Delsarte–Yudin bounds for 16 axes on ℝP² with the Gaussian core exp(−8r²)

N = 16 undirected axes in ℝ³ act as classical particles. Two at an angle θ have the distance r = sin θ. The energy E sums exp(−8r²) over all 120 pairs, and E₀ is its minimum.

Bounds are rounded outwards (lower ones down, upper ones up). Gaps come from the printed bounds.

With t = cos²θ, a pair has f(t) = exp(8t − 8). The zonal polynomials of ℝP² are P₁ = (3t − 1)/2, P₂ = (35t² − 30t + 3)/8, P₃ = (231t³ − 315t² + 105t − 5)/16, P₄ = (6435t⁴ − 12012t³ + 6930t² − 1260t + 35)/128, P₅ = (46189t⁵ − 109395t⁴ + 90090t³ − 30030t² + 3465t − 63)/256, … By the addition theorem, each structure factor S_k = 1 + (1/8) Σ_pairs P_k(t) is a sum of squares. For h = Σ c_k P_k,
E = 128 c₀ − 8 h(1) + Σ_pairs (f − h) + 8 Σ_(k≥1) c_k S_k,
so E₀ ≥ 128 c₀ − 8 h(1) if h ≤ f and c₁, c₂, … ≥ 0.

Where should h touch f? The uniform moments are ⟨t^j⟩ = 1/3, 1/5, 1/7, 1/9, 1/11, … If S₁ to S_m vanished, a particle's 15 partners would have Σ t^j = 16⟨t^j⟩ − 1 = 13/3, 11/5, 9/7, 7/9, 5/11, … up to j = m. Rule m, the Gauss or Radau quadrature for these sums, puts w partners at each root t of a polynomial. As f's derivatives are nonnegative, its Hermite interpolant there is an h ≤ f. Each has c_k ≥ 0, and proves E₀ ≥ 8 Σ w f. The last column is the rule's own 1 + Σ w P_(m+1)(t), which no real configuration can make negative. All entries are calculated from the unrounded t and w.
m | polynomial | t (w) | f(t) | lower bound | S_(m+1)
1 | 45t − 13 | 0.289 (15) | 0.003383 | 0.40 | −4.1
2 | t(65t − 33) | 0 (6.46), 0.508 (8.54) | 0.0003355, 0.01948 | 1.347 | −2.4
3 | 175t² − 120t + 9 | 3/35 (9.07), 3/5 (5.93) | 0.0006660, 0.04076 | 1.9807 | −0.47
4 | t(189t² − 140t + 15) | 0 (2.28), 0.130 (7.15), 0.611 (5.57) | 0.0003355, 0.0009486, 0.04444 | 2.0418 | 3.5
At m = 5, 231t³ + 315t² − 315t + 25 has a root outside (0, 1). Rule 4 has S₆ = 1.7, S₇ = −1.7, S₈ = 2.0, S₉ = 0.22, S₁₀ = 2.9.

For an explicit h of degree 4, round the nodes to 0, 0.1, 0.1, 0.6, 0.6 (doubled where h is tangent). Calculated unrounded and shown to 7 decimals, f's divided differences are
order 0: 0.0003355, 0.0007466, 0.0007466, 0.0407622, 0.0407622
order 1: 0.0041112, 0.0059727, 0.0800312, 0.3260976
order 2: 0.0186145, 0.1481171, 0.4921328
order 3: 0.2158376, 0.6880314
order 4: 0.7869897
h = 0.0003355 + 0.0041112t + 0.0186145t(t − 0.1) + 0.2158376t(t − 0.1)² + 0.7869897t(t − 0.1)²(t − 0.6)
= 0.0003355 − 0.0003138t + 0.0777557t² − 0.4137541t³ + 0.7869897t⁴
= 0.0441176 + 0.1651725 P₁ + 0.1529748 P₂ + 0.0730939 P₃ + 0.0156542 P₄.
Here f − h = t(t − 0.1)²(t − 0.6)² f⁽⁵⁾(ξ)/120 ≥ 0, h(1) = 0.451013 and E₀ ≥ 2.038.

Rule 4 violates S₇ ≥ 0. Linear programs go further, with h ≤ f proved in interval arithmetic.
degree | k > 4 held at S_k ≈ 0 | nearest shells t (w) with w ≥ 0.01, uncertified | lower bound | next S_k ≤ −0.002 (k ≤ 18) | seconds
7 | 7 | 0.046 (5.51), 0.18 (4.02), 0.613 (5.47) | 2.0494 | S₈ = −0.41 | 0.03
8 | 7, 8 | 0.074 (6.16), 0.218 (2.47), 0.614 (5.44) | 2.0512 | S₁₁ = −0.36 | 0.05
11 | 7, 8, 11 | 0.082 (5.81), 0.224 (2.26), 0.614 (5.43) | 2.0513 | S₁₆ = −0.88 | 0.06
16 | 7, 8, 11, 16 | 0.092 (4.45), 0.226 (2.15), 0.614 (5.43) | 2.0514 | – | 0.07

The best of 1000 numerical descents has, numerically, the point group Ih, 2 kinds of site (10 + 6) and the Delaunay coordinations 5 (×6), 6 (×10). Its pairs lie at t = 0.035 (×30), 1/9 (×30), 1/5 (×15), 5/9 (×15), 0.631 (×30), where f = 0.0004445, 0.0008160, 0.001662, 0.02857, 0.05243 (at the unrounded t). Its verified energy gives 2.0514 ≤ E₀ ≤ 2.0643. Relative to the upper bound, the gap is 81% at degree 1, 35% at 2, 4.0% at 3, 1.1% at 4, 0.72% at 7, 0.63% at 8, 0.63% at 11 and 0.62% at 16.

Of the remaining gap of 0.0129, Σ (f − h) supplies 57.7% (all shares are uncertified, and from unrounded values). Here the trial's pairs are assigned to the relaxed optimum's nearest shell in t:
r | partners, relaxed | partners, trial | share of gap
0.621 | 5.43 | 5.63 | 57.4%
0.880 | 2.15 | 1.88 | 0.2%
0.953 | 4.45 | 3.75 | 0.1%
0.977 | 2.27 | 3.75 | under 0.1%
1.000 | 0.69 | 0 | 0%
The S_k supply 42.3%, with 0.4% from those that the next table leaves out. Forbidding P_k at degree 16 adds the last column to the relative gap. A 0 means zero within the solvers' tolerance.
k | c_k | relaxed S_k | trial S_k | share of gap | loss
1 | 0.177 | 0 | 0 | 0% | 96%
2 | 0.166 | 0 | 0 | 0% | 71%
3 | 0.0843 | 0 | 0.0054 | 28.5% | 28%
4 | 0.0212 | 0 | 0 | 0% | 2.4%
5 | 0 | 3.7 | 3.8 | 0% | 0
6 | 0 | 0.85 | 0.69 | 0% | 0
7 | 0.00160 | 0 | 0 | 0% | 0.34%
8 | 0.000759 | 0 | 0.23 | 10.9% | 0.079%
11 | 3.53×10⁻⁵ | 0 | 1.1 | 2.5% | 0.0012%

No slack term can exceed the gap, so a ground state has every r ≥ 0.49 (by interval bounds on the last f − h; the trial's least is 0.607) and S₁ ≤ 0.0129/(8c₁) ≤ 0.0092.